Two-sided bounds for a Dirac particle in a Woods–Saxon well

In the continuum in three dimensions (ħ = c = 1, unit mass), the radial Dirac equations are G′ + κG/r = (1 + E − V)F and F′ − κF/r = (1 − E + V)G, with V = −1.2/(1 + e^(r − 6)). Bound the lowest level above −1 for κ = −3 (3d5/2), κ = 2 (3d3/2) and κ = −4 (4f7/2). Errors are relative to the binding energy 1 − E.

Bounds are rounded outwards (lower ones down, upper ones up). Errors come from the printed numbers.

Eliminating F shows that Q = ∫[(G′ + κG/r)²/(1 + E − V) + (1 − E + V)G²] dr vanishes on an eigenfunction. Its denominator is positive for E > −1, as V ≤ 0. Completing the square with any guess y(r) for −F/G gives Q ≥ ∫(1 + y²)(L − E)G² dr, where L = V + (1 − y² + y′ − 2κy/r)/(1 + y²). So E ≥ inf L. Since Q falls as E rises, any G with Q < 0 at a trial energy under 1 puts a level below it (Talman's minimax). Averages are taken in G². From a simple start, and with coefficients from convex optimization, each step adds the term that does best and can be rounded and proved in interval arithmetic, with near ties going to the shorter formula. A few of the others, picked by rank, are compared with it, using unrounded and uncertified optima. The tables give L at a few radii, the lower bound's error, and the time to round and prove it. Errors are measured from the middle of a validated node count's interval.

Take κ = −3 (3d5/2).
1. With y = 0.3, L = V + (0.91 + 1.8/r)/1.09 ≥ 0.188, tightest at r ≈ 3.9.
2. Adding r e^(−0.5r) removes 76% of the error. That gain would be 67% as large with r/(4 + r²) and 19% with r/(25 + r²). With y = 0.747 − 0.75r e^(−0.5r), y′ + 6y/r = 4.482/r + 0.375(r − 14)e^(−0.5r) and L ≥ 0.283, tightest at r ≈ 3.9 and ∞.
3. Adding r/(4 + r²) removes 43% of the error. That gain would be 66% as large with 1/(5 + r) and 21% with r/√(1 + r²). With y = 0.5 − 2r e^(−0.5r) + 4.784r/(4 + r²), y′ + 6y/r = 3/r + (r − 14)e^(−0.5r) + 4.784(28 + 5r²)/(4 + r²)² and L ≥ 0.296, tightest at r ≈ 2.8 and 4.6.
A node count gives 0.313183 < E < 0.313184.
step | L(2) | L(2.9) | L(3.9) | L(5) | L(7) | error | time
1 | 0.482 | 0.256 | 0.189 | 0.288 | 0.748 | 18% | 20 ms
2 | 0.312 | 0.284 | 0.284 | 0.319 | 0.580 | 4.4% | 0.1 s
3 | 0.367 | 0.296 | 0.302 | 0.301 | 0.462 | 2.5% | 0.2 s
G = r³ e^(−0.9r) has ⟨V⟩ ≈ −0.99244 and ⟨0.9²/(1.357 − V)⟩ ≈ 0.34937, whose sum is below −0.643, so E ≤ 0.357 (6.4%). G = r³ e^(−0.112r²) has ⟨V⟩ ≈ −1.0343104 and ⟨(0.224r)²/(1.31397 − V)⟩ ≈ 0.3482727, whose sum is below −0.68603, so E ≤ 0.31397 (0.11%). The Schrödinger equation gives about 0.3483, rest mass included, which these bounds exclude even without the node count.

Take κ = 2 (3d3/2).
1. With y = −2.1/r + 0.3, y′ − 4y/r = 10.5/r² − 1.2/r and L ≥ 0.183, tightest at r ≈ 0 and 3.9.
2. Adding r e^(−0.5r) removes 85% of the error. That gain would be 95% as large with r/(100 + r²). With y = −2/r + 0.74 − 0.775r e^(−0.5r), y′ − 4y/r = 10/r² − 2.96/r + 0.3875(6 + r)e^(−0.5r) and L ≥ 0.272, tightest at r ≈ 2.4 and 4.5.
3. Adding r e^(−2r) removes 54% of the error. That gain would be 32% as large with e^(−2r). With y = −0.6/r + 0.705 − 1.335r e^(−0.5r) − 7.68r e^(−2r), y′ − 4y/r = 3/r² − 2.82/r + 0.6675(6 + r)e^(−0.5r) + 7.68(3 + 2r)e^(−2r) and L ≥ 0.2804, tightest at r ≈ 2.9, 4.6 and 17.
A node count gives 0.287441 < E < 0.287442.
step | L(1) | L(2.7) | L(3.7) | L(4.9) | L(7) | error | time
1 | 0.473 | 0.282 | 0.189 | 0.256 | 0.720 | 15% | 0.1 s
2 | 0.484 | 0.275 | 0.281 | 0.277 | 0.460 | 2.2% | 0.2 s
3 | 0.3343 | 0.2814 | 0.2834 | 0.2819 | 0.4019 | 0.99% | 0.3 s
G = r³ e^(−0.88r) has ⟨V⟩ ≈ −0.97879 and ⟨(5/r − 0.88)²/(1.332 − V)⟩ ≈ 0.31065, whose sum is below −0.668, so E ≤ 0.332 (6.3%). G = r³ e^(−0.107r²) has ⟨V⟩ ≈ −1.0212616 and ⟨(5/r − 0.214r)²/(1.28826 − V)⟩ ≈ 0.3095127, whose sum is below −0.71174, so E ≤ 0.28826 (0.11%).

Take κ = −4 (4f7/2).
1. With y = 0.4, L = V + (0.84 + 3.2/r)/1.16 ≥ 0.35, tightest at r ≈ 4.3.
2. Adding r e^(−0.5r) removes 49% of the error. That gain would be 84% as large with r/(400 + r²). With y = 0.64 − 0.55r e^(−0.5r), y′ + 8y/r = 5.12/r + 0.275(r − 18)e^(−0.5r) and L ≥ 0.412, tightest at r ≈ 4.1.
3. Adding r/(4 + r²) removes 77% of the error. That gain would be 90% as large with r/(5 + r). With y = 0.3 − 2.7r e^(−0.5r) + 7.71r/(4 + r²), y′ + 8y/r = 2.4/r + 1.35(r − 18)e^(−0.5r) + 7.71(36 + 7r²)/(4 + r²)² and L ≥ 0.461, tightest at r ≈ 3.0 and 5.0.
A node count gives 0.475536 < E < 0.475537.
step | L(2) | L(3.3) | L(4.3) | L(5.4) | L(7) | error | time
1 | 0.925 | 0.436 | 0.351 | 0.460 | 0.795 | 24% | 30 ms
2 | 0.609 | 0.433 | 0.414 | 0.499 | 0.749 | 12% | 0.1 s
3 | 0.623 | 0.465 | 0.469 | 0.467 | 0.560 | 2.8% | 0.2 s
G = r⁴ e^(−r) has ⟨V⟩ ≈ −0.90313 and ⟨1²/(1.517 − V)⟩ ≈ 0.41997, whose sum is below −0.483, so E ≤ 0.517 (7.9%). G = r⁴ e^(−0.121r²) has ⟨V⟩ ≈ −0.9847515 and ⟨(0.242r)²/(1.47631 − V)⟩ ≈ 0.4610519, whose sum is below −0.52369, so E ≤ 0.47631 (0.15%).

Without the node counts, the best bounds above put E(2) − E(−3) between −0.034 and −0.007, which fixes the sign of this spin–orbit splitting, and E(−4) − E(2) between 0.172 and 0.196.